Zero-range trimers of two identical ⁸⁸Sr bosons and one ⁸⁷Rb atom

Two identical ⁸⁸Sr bosons and one ⁸⁷Rb atom are at rest in the continuum, with orbital angular momentum L = 0. Units are such that ħ²/2m = 87/88 and 1. The ⁸⁸Sr–⁸⁷Rb and ⁸⁸Sr–⁸⁸Sr pairs have zero-range s-wave forces, which act only while the third particle's wave number q is below Λ = 1. The scattering length is a₁ = −30, −200, −3000, ∞, 5000, 100 or 20 for the first, with a₂ = ∞. Enclose the trimers' energies E = −B.

Bounds and ranges are rounded outwards (lower ends down, upper ends up), with λ and each entry of Schur's maximum rounded up. Percentage excesses and successive ratios come from the printed bounds.

Counting levels. Below the dimer threshold, the number of levels under −B equals the number of eigenvalues above 1 of the Skorniakov–Ter-Martirosian kernel K(q, q′) on 0 < q < Λ (Birman–Schwinger). With k = ħ²/2m, a pair ij and its spectator l have kinetic energy κp² + νq², where κ = kᵢ + kⱼ and ν = kₗ + kᵢkⱼ/κ, and d(q) is the pair's inverse scattering amplitude. Passing a particle k from a pair κ to a pair κ′ contributes w/(π sin φ) times the Legendre function Q₀(z) = artanh(1/z), where sin φ = k/√(κκ′) and w counts the exchanges:
⁸⁸Sr–⁸⁷Rb has κ = 175/88 and ν ≈ 1.486, so d₁(q) = √(0.7471q² + (88/175)B) − 1/a₁;
⁸⁸Sr–⁸⁸Sr has κ = 87/44 and ν = 263/176, so d₂(q) = √(0.7557q² + (44/87)B) − 1/a₂;
w = 1 and sin φ ≈ 0.5029 give K₁₁ ≈ 0.6330 Q₀[((175/88)q² + (175/88)q′² + B)/(2qq′)]/√(d₁(q) d₁(q′));
w = √2 and sin φ ≈ 0.4986 give K₁₂ ≈ 0.9029 Q₀[((87/44)q² + (175/88)q′² + B)/((87/44)qq′)]/√(d₁(q) d₂(q′)).
K is symmetric, and its other blocks vanish. These decimals are rounded, and everything is calculated from the unrounded κ, ν and sin φ.

Scale invariance. At B = 1/a = 0 and without the cut-off, each block multiplies q^(is − 1/2) by 2w sinh(φs)/[s sin 2φ cosh(πs/2)], with q measured in units of √κ. At s = 0 these form the matrix [1.2122, 1.7079; 1.7079, 0], whose top eigenvalue is at most λ = 2.419. It falls to 1 at s₀ ∈ [1.00624, 1.00625], so when every a is infinite there is an Efimov tower, with energy ratios tending to exp(2π/s₀) ≈ 515.0. Since Q₀ is positive and falls as B grows, Schur's test rules out levels below −B if d(q) ≥ λq√(ν/κ) for all q < Λ. Take a₁ = 100, where the threshold is at B ≈ 0.0001989. The worst q is Λ, so B ≤ max of κ(λΛ√(ν/κ) + 1/a)² − νΛ², that is of 7.30 and 7.25.

Sharper tests. A trace of K² or K⁴ below 1 also excludes levels. For two-sided bounds, K is interpolated at n Gauss points on each of about 5 panels (more at shallower depths). Analyticity bounds the error in the Hilbert–Schmidt norm by a δ ∝ 3⁻ⁿ, and no eigenvalue moves by more. For the lowest level:
test | B ≥ | B ≤ | its excess over the best lower bound | time
Schur's test | – | 7.30 | 10687% | <0.01 s
tr K² < 1 | – | 0.108 | 60% | 0.06 s
tr K⁴ < 1 | – | 0.0719 | 6.2% | 0.05 s
n = 7, δ ≈ 0.074 | 0.030 | 0.10 | 48% | 0.1 s
n = 10, δ ≈ 0.0027 | 0.0666 | 0.0687 | 1.5% | 0.1 s
n = 14, δ ≈ 3.4×10⁻⁵ | 0.067663 | 0.067688 | 0.019% | 0.1 s
n = 19, δ ≈ 1.4×10⁻⁷ | 0.06767523 | 0.06767549 | 0.00038% | 0.1 s
At that level K's largest eigenvalues in size are about 1.000, −0.494, 0.195, −0.096 and 0.038; all but the 1 are slack in the traces. The leading eigenvector is 67% ⁸⁸Sr–⁸⁷Rb and 33% ⁸⁸Sr–⁸⁸Sr. As the depth below threshold shrinks, the three highest eigenvalues rise (uncertified; the trace runs over all, unrounded):
depth | first | second | third | tr K²
7 | 0.0460 | 0.00019 | 9.8×10⁻⁷ | 0.002640
0.7 | 0.3908 | 0.0229 | 0.00149 | 0.1910
0.07 | 0.9910 | 0.1912 | 0.0364 | 1.269
0.007 | 1.470 | 0.4977 | 0.1543 | 3.019
0.0007 | 1.826 | 0.8472 | 0.3426 | 5.142
7×10⁻⁶ | 2.412 | 1.362 | 0.6476 | 9.536
7×10⁻⁸ | 2.627 | 1.467 | 0.7070 | 11.04

The spectrum, with n = 19 (14 for the last column) and up to five levels. Depths are measured from the threshold.
a₁ | threshold B | depths of the levels | any other is shallower than
−30 | 0 | [0.04812, 0.04813] | 1×10⁻⁹
−200 | 0 | [0.06050, 0.06051]; [3.616×10⁻⁵, 3.617×10⁻⁵] | 1×10⁻⁹
−3000 | 0 | [0.06268, 0.06269]; [0.0001124, 0.0001125]; [2.250×10⁻⁸, 2.251×10⁻⁸] | 1×10⁻⁹
∞ | 0 | [0.062844, 0.062846]; [0.00011951, 0.00011953]; [2.3205×10⁻⁷, 2.3207×10⁻⁷] | 1×10⁻⁹
5000 | 7.955×10⁻⁸ | [0.06293, 0.06294]; [0.0001238, 0.0001239]; [3.876×10⁻⁷, 3.878×10⁻⁷] | 1×10⁻⁹
100 | 0.0001989 | [0.06747, 0.06748]; [0.0002512, 0.0002513] | 2×10⁻⁸
20 | 0.004972 | [0.08402, 0.08403]; [1.351×10⁻⁵, 1.352×10⁻⁵] | 5×10⁻⁷
At a = ∞ successive ratios lie in [525.7, 525.9] and [514.9, 515.2], against the limit of about 515.0.